The best order of 7 unequal inverse-square repellers on a ring

7 classical particles move on a circle of radius 1: 4 of kind A (charge q = 1) and 3 of kind B (charge q = 6). A pair at chord distance r adds qq′/r². Find the order in the ground state, and enclose its energy E₀.

Bounds, including the cost of other orders, are rounded outwards (lower ones down, upper ones up), and the closest rival's energy down and its slack up. Percentages come from the printed bounds.

Clusters first. Each pair is best off diametrically opposite, which gives AA 6 × 0.25, AB 12 × 1.5, BB 3 × 9. So E₀ ≥ 46.5. The sum of a triple's three such pair energies has the minimum (certified as below) AAA 1.000 (×4), AAB 4.000 (×18), ABB 14.374 (×12), BBB 36.000 (×1). Each pair lies in 5 triples, and dividing the total by 5 gives E₀ ≥ 56.89. The 35 clusters of 4, divided by 10, give 66.84. The 21 clusters of 5, divided by 10, give 77.12.

In a fixed cyclic order a pair's angle θ stays between 0 and 2π, and with r = 2 sin(θ/2) its energy has a second derivative of at least (1/8)qq′. Under shifts δ with Σqδ = 0, the pairs' Taylor terms ½ × (1/8)qq′(δ − δ′)² add up to (11/8)Σqδ², as Σq = 22. So trial angles with net torques G (per radian) bound their whole order by E ≥ E_trial − Σ (2/11)G²/q. Take AABABAB at 0, 32, 85, 140, 196, 251, 307 degrees. For each later particle, a row gives the distance, the pair energy and the torque on that particle, each calculated from the angles.
A₁ | 0.551, 3.291, 11.475 | 1.351, 3.286, 3.587 | 1.879, 0.283, 0.103 | 1.981, 1.53, −0.215 | 1.628, 0.377, −0.269 | 0.892, 7.534, −15.111
A₂ | 0.892, 7.534, 15.111 | 1.618, 0.382, 0.278 | 1.981, 1.53, 0.215 | 1.885, 0.281, −0.1 | 1.351, 3.286, −3.587
B₃ | 0.923, 7.035, 13.515 | 1.648, 13.251, 9.107 | 1.985, 1.523, 0.187 | 1.867, 10.326, −3.964
A₄ | 0.939, 6.806, 12.8 | 1.648, 0.368, 0.253 | 1.987, 1.519, 0.173
B₅ | 0.923, 7.035, 13.515 | 1.648, 13.251, 9.107
A₆ | 0.939, 6.806, 12.8
particle | G | slack
A₁ | 0.43 | 0.034
A₂ | −0.442 | 0.036
B₃ | −0.147 | 0.00065
A₄ | 0.67 | 0.082
B₅ | −0.715 | 0.015
A₆ | 0.786 | 0.11
B₇ | −0.582 | 0.010
The rows' pair energies sum to 16.301 + 13.013 + 32.135 + 8.693 + 20.286 + 6.806. The minimum for AABABAB is therefore in [96.94, 97.24].

trial for AABABAB | lower | upper | gap/E₀
equal spacing | 40 | 102 | 64%
equilibrium rounded to 5° | 92.1 | 97.4 | 5.5%
equilibrium rounded to 1° | 96.94 | 97.24 | 0.31%
equilibrium rounded to 0.1° | 97.2232 | 97.2279 | 0.0048%
Measured from the final upper bound, the cluster bounds leave 52%, 41%, 31% and 21%.

The closest rival, AABAABB, taken at 0, 31.6, 84.5, 137.4, 169.1, 222.2, 306.9, has the torques −0.016, 0.077, 0.026, 0.051, −0.111, 0.079, −0.107, so it can't go below its energy less its slack, 98.320 − 0.005 = 98.315. Certifying all 4 orders (up to rotation and reflection) at their equilibria, in interval arithmetic, took under 0.01 s.
rank | order | spacings, each to the nearest degree | E, at least
1 | AABABAB | 32, 53, 55, 56, 56, 55, 53 | 97.2277
2 | AABAABB | 32, 53, 53, 32, 53, 85, 53 | 98.32
3 | AAABABB | 30, 30, 52, 55, 55, 85, 52 | 98.79
4 | AAAABBB | 30, 29, 30, 51, 84, 84, 51 | 100.63
The first equilibrium's energy is at most 97.2278. So 97.2277 ≤ E₀ ≤ 97.2278, and the ground state is AABABAB. Any inequivalent order costs at least 1.0 more, about 1.0% of E₀.